A donor and its image at an impenetrable interface

Let r₁ and r₂ be the distances from z = −2 and z = 2 on the axis. An electron is kept to z > 0, with ψ = 0 on the boundary and H = −½∇² − 0.8/r₁ − 1/r₂ (its own image is neglected), in effective atomic units. Enclose E, the lowest level with L_z = 1, in the 3D continuum.

Bounds are rounded outwards (lower ones down, upper ones up), as are the least and greatest ratios before they are added. Gaps come from the printed numbers.

Removing the wall and merging the charges gives E ≥ −81/200. Dropping the image and moving the wall up to the nucleus instead gives E ≤ −1/18.

With ξ, η = (r₁ ± r₂)/4 and ψ = (x + iy) f(ξ)g(η), 2r₁r₂(H − ε)ψ/ψ = α(ξ) + β(η), where
  αf = (1 − ξ²)f″ − 4ξf′ − (8εξ² + 7.2ξ)f,
  βg = (η² − 1)g″ + 4ηg′ + (8εη² − 0.8η)g.
For positive f and g that vanish at the wall, min α + min β ≥ 0 proves E ≥ ε, and max α + max β ≤ 0 proves E ≤ ε, since (H − ε)ψ/ψ then has one sign (Barta). Write ε = −p²/8. Put t = (ξ − 1)/(ξ + 1) in f and η = 1 − t in g, with derivatives in t from now on. The form f = e^(−pξ)(ξ + 1)^σ u(t), with σ = 3.6/p − 2, keeps α bounded. When a quotient's numerator and denominator are expanded in t^j(1 − t)^(n − j), it is a weighted mean of the ratios of their coefficients.

At p = 1.27:
  16129αu = −(16129t − 32258t² + 16129t³)u″ − (32258 − 87269.32t − 26924t²)u′ − (35103.0159 + 24698t)u,
  u = 4 + t,
  α = (−172670.0636 − 46625.6959t + 2226t²)/[16129(4 + t)],
  with ratios −172670.0636/64516 ≈ −2.676, −391965.8231/145161 ≈ −2.700, −217069.7595/80645 ≈ −2.692.
  βg = −(2t − t²)g″ − (4 − 4t)g′ − (2.4129 − 4.0258t + 1.6129t²)g, and a finite β needs g″(1) = 0,
  g = (1 − t)(7 − 2t + t²) = 7 − 9t + 3t² − t³,
  β = (19.1097 − 2.9936t − 3.7548t² + 7.2516t³ − 1.6129t⁴)/(7 − 2t + t²),
  with ratios 19.1097/7 ≈ 2.730, 73.4452/26 ≈ 2.825, 101.9226/37 ≈ 2.755, 67.2/24 ≈ 2.800, 18/6 ≈ 3.000.
Since −2.71 + 2.72 > 0, E ≥ −0.20162.

At p = 1.25:
  αu = −(t − 2t² + t³)u″ − (2 − 5.24t − 1.76t²)u′ − (2.3975 + 1.6544t)u,
  u = 7 + 2t,
  α = (−20.7825 − 5.8958t + 0.2112t²)/(7 + 2t),
  with ratios −20.7825/7 ≈ −2.969, −47.4608/16 ≈ −2.966, −26.4671/9 ≈ −2.941.
  βg = −(2t − t²)g″ − (4 − 4t)g′ − (2.3625 − 3.925t + 1.5625t²)g,
  g = (1 − t)(13 − 4t + 2t²) = 13 − 17t + 6t² − 2t³,
  β = (37.2875 − 11.525t − 4.7375t² + 14.1t³ − 3.125t⁴)/(13 − 4t + 2t²),
  with ratios 37.2875/13 ≈ 2.868, 137.625/48 ≈ 2.867, 184.4125/68 ≈ 2.712, 119.2/44 ≈ 2.709, 32/11 ≈ 2.909.
Since −2.94 + 2.91 < 0, E ≤ −0.19531.

Polynomials fitted to flatten α and β do better, and are checked exactly. Numerical solutions guide the fits and each ε. The ranges are taken at ε ≈ E, and gaps are relative to the free level's binding 1/8 for charge 1.
degree | range of α | range of β | lower | upper | relative gap | seconds
2 | 2.7e-5 | 2.4 | −0.250 | −0.169 | 0.65 | 0.1
3 | 5.9e-7 | 0.14 | −0.2002 | −0.1965 | 0.030 | 0.08
4 | 2.9e-8 | 0.081 | −0.2001 | −0.1980 | 0.017 | 0.09
6 | 1.8e-10 | 0.0028 | −0.199116 | −0.199044 | 5.8e-4 | 0.1
8 | 2.4e-12 | 1.1e-4 | −0.1990828 | −0.1990798 | 2.4e-5 | 0.1
11 | 1.5e-14 | 9.0e-7 | −0.199081351 | −0.199081327 | 1.9e-7 | 0.2
α and β approach the separation constants −2.798 and 2.798 (uncertified).

Varying the nucleus's z:
nucleus's z | lower | upper
1.4 | −0.19398 | −0.19397
1.8 | −0.19770 | −0.19769
2 | −0.19909 | −0.19908
2.8 | −0.20129 | −0.20128